Cutting a C₁₆H₁₂ hydrocarbon with three hexagons into fragments: lower bounds in the extended Hubbard model

The molecule is C₁₆H₁₂, with the SMILES C=C1C=CC(=C)C2=CC3=CC=CC=C3C=C12. Its 16 carbons, numbered in that order, have one π orbital each, and the 18 bonds are 1–2–3–4–5–6, 7–8–…–16, 2–16, 5–7, 7–16 and 9–14. The Hamiltonian is H = −Σ tᵢⱼhᵢⱼ + U Σ nᵢ↑nᵢ↓ + V Σ (nᵢ − 1)(nⱼ − 1), where hᵢⱼ = Σσ (c†ᵢσ cⱼσ + h.c.) hops along a bond. The hopping tᵢⱼ is 1.1 on 1–2, 3–4 and 5–6, 0.9 on 2–3, 2–16, 4–5 and 5–7, and 1 on the other bonds, with U = 3 and V = 0.5 on the bonds.

We bound E₀, the lowest energy of this finite lattice model with 16 π electrons, using interacting pieces of at most six atoms.

Bounds are rounded outwards (lower ones down, upper ones up, after a tiny safety margin that can shift even round values). Gaps and percentages come from the printed numbers.

From above, the best determinant found, which breaks spin symmetry with |n↑ − n↓| up to 0.66, gives −11.707 and a matrix-product state of bond dimension 200 gives E₀ ≤ −13.272, with a hopping energy of −19.7. For a lower bound, put xᵢ = nᵢ − 1 and qᵢ = xᵢ²/2. Since Σxᵢ = 0, the on-site terms equal 3Σqᵢ. If H is cut into pieces, E₀ is at least the sum of their lowest eigenvalues, each taken over all electron numbers N and spins S (Anderson's bound).

Start with the bonds. Each term is shared equally among those of the 18 pieces that contain it. Like pieces share a row.

piece | how many | N, S | energy ≥
−1.1h₁₂ + 3q₁ + q₂ + 0.5x₁x₂ | 2 | 2, 0 | −1.575
−0.9h₂₃ + q₂ + 1.5q₃ + 0.5x₂x₃ | 2 | 2, 0 | −1.464
−0.9h₂,₁₆ + q₂ + q₁₆ + 0.5x₂x₁₆ | 2 | 2, 0 | −1.568
−1.1h₃₄ + 1.5(q₃ + q₄) + 0.5x₃x₄ | 1 | 2, 0 | −1.757
−h₇₈ + q₇ + (3/2)q₈ + (1/2)x₇x₈ | 6 | 2, 0 | −1.660
−h₇,₁₆ + q₇ + q₁₆ + (1/2)x₇x₁₆ | 2 | 2, 0 | −1.766
−h₁₀,₁₁ + (3/2)(q₁₀ + q₁₁) + (1/2)x₁₀x₁₁ | 3 | 2, 0 | −1.562

So E₀ ≥ −2×1.575 − 2×1.464 − 2×1.568 − 1.757 − 6×1.660 − 2×1.766 − 3×1.562 = −29.149. The pieces' ground states disagree: ⟨q₂⟩ is 0.169 in {1, 2} but 0.216 in {2, 16} (the symmetry-averaged trial state has 0.162). Moving a little of a term to the piece where it contributes the higher energy raises the sum.

The next table tunes the shares, then adds a free-electron piece that spans the whole graph (its minimum is −Σ|one-electron levels|), and then lets overlapping pieces trade terms Sᵢ·Sⱼ, xᵢxⱼ and longer hops that cancel in the sum. A piece that lies inside a larger one is dropped. A linking piece is a bond that those rings miss, with its neighbours if that makes at most six.

pieces | how many | atoms in each | equal | tuned | free piece | trades | gap/hopping energy | seconds
bonds | 18 | 2 | −29.15 | −29.08 | −19.49 | −19.49 | 32% | 1
stars (an atom and its neighbours) | 14 | 3–4 | −17.20 | −15.11 | −15.11 | −15.08 | 9.2% | 1.3
connected triples | 26 | 3 | −19.43 | −17.56 | −16.49 | −16.42 | 16% | 2.4
hexagons with linking pieces | 5 | 4–6 | −16.43 | −15.46 | −15.08 | −14.89 | 8.2% | 8.5
connected sets of four | 42 | 4 | −19.37 | −14.99 | −14.99 | −14.49 | 6.2% | 16
bonds with all their neighbours | 16 | 4–6 | −17.05 | −14.69 | −14.69 | −14.03 | 3.8% | 24

For the bonds with all their neighbours, the three steps remove 62%, 0% and 17% of the equal shares' gap. The connected sets of four end above the hexagons with linking pieces, although the latter have up to six atoms.

Here is a whole certificate on the bonds with all their neighbours, with the shares from the column “tuned” rounded. Two pieces are left with no terms. Copies are images under the twofold symmetry of H. A piece's slack is its mean in the symmetry-averaged trial state less its bound.

piece | copies | N, S | energy ≥ | slack
−1.1h₁₂ − 0.9h₂₃ − 0.55(h₂,₁₆ + h₃₄) + 2.95(q₁ + q₂) + 2.8q₃ + 0.2q₄ − 0.1q₁₆ + 0.5(x₁x₂ + x₂x₃) + 0.2x₂x₁₆ + 0.25x₃x₄ | 2 | 5, 1/2 | −2.513 | 0.106
0.05(q₁ + q₂ + q₁₆) | 2 | 3, 1/2 or 3, 3/2 | −0.001 | 0.024
−0.2(h₂,₁₆ + h₅₇) − 0.4(h₇₈ + h₁₅,₁₆) − 0.6h₇,₁₆ + 1.8(q₇ + q₁₆) + 0.3(q₈ + q₁₅) + 0.2(x₂x₁₆ + x₅x₇) + 0.15(x₇x₈ + x₁₅x₁₆) + 0.3x₇x₁₆ | 1 | 6, 0 | −1.409 | 0.163
−0.15h₂,₁₆ − 0.2h₇,₁₆ − 0.05h₁₄,₁₅ − 0.4h₁₅,₁₆ + 0.05q₇ + 0.1q₁₄ + 0.85q₁₅ + q₁₆ + 0.1(x₂x₁₆ + x₇x₁₆) + 0.2x₁₄x₁₅ | 2 | 5, 1/2 | −0.639 | 0.082
−0.2h₇₈ − 0.65h₈₉ − 0.4h₉,₁₀ − 0.3h₉,₁₄ + 0.2(q₇ + q₁₀) + 1.65q₈ + 1.9q₉ − 0.05q₁₄ + 0.35x₇x₈ + 0.2x₈x₉ + 0.15(x₉x₁₀ + x₉x₁₄) | 2 | 4, 0 or 6, 0 | −1.247 | 0.182
−0.3h₈₉ − 0.45h₉,₁₀ − 0.2h₉,₁₄ − 0.15h₁₀,₁₁ + 0.2(q₈ + q₁₁) + 1.3q₉ + 1.2q₁₀ − 0.05q₁₄ + 0.1(x₈x₉ + x₉x₁₄) + 0.2x₉x₁₀ + 0.25x₁₀x₁₁ | 2 | 4, 0 or 6, 0 | −0.889 | 0.126
−0.15h₉,₁₀ − 0.85h₁₀,₁₁ − 0.5h₁₁,₁₂ − 0.2q₉ + 1.6q₁₀ + 2.2q₁₁ + 0.55q₁₂ + 0.15x₉x₁₀ + 0.25(x₁₀x₁₁ + x₁₁x₁₂) | 2 | 3, 1/2 or 5, 1/2 | −1.405 | 0.152
0.05(q₁₁ + q₁₂) | 1 | 2, 0 or 2, 1 | −0.001 | 0.017

So E₀ ≥ −2×2.513 − 2×0.001 − 1.409 − 2×0.639 − 2×1.247 − 2×0.889 − 2×1.405 − 0.001 = −14.798. The slacks of all copies add up to 1.524, which is this certificate's gap up to rounding, and 24% of that lies in the piece on {7, 8, 9, 10, 14} and its image. The best entry in the table of all the cuts gives −14.03 ≤ E₀ ≤ −13.272.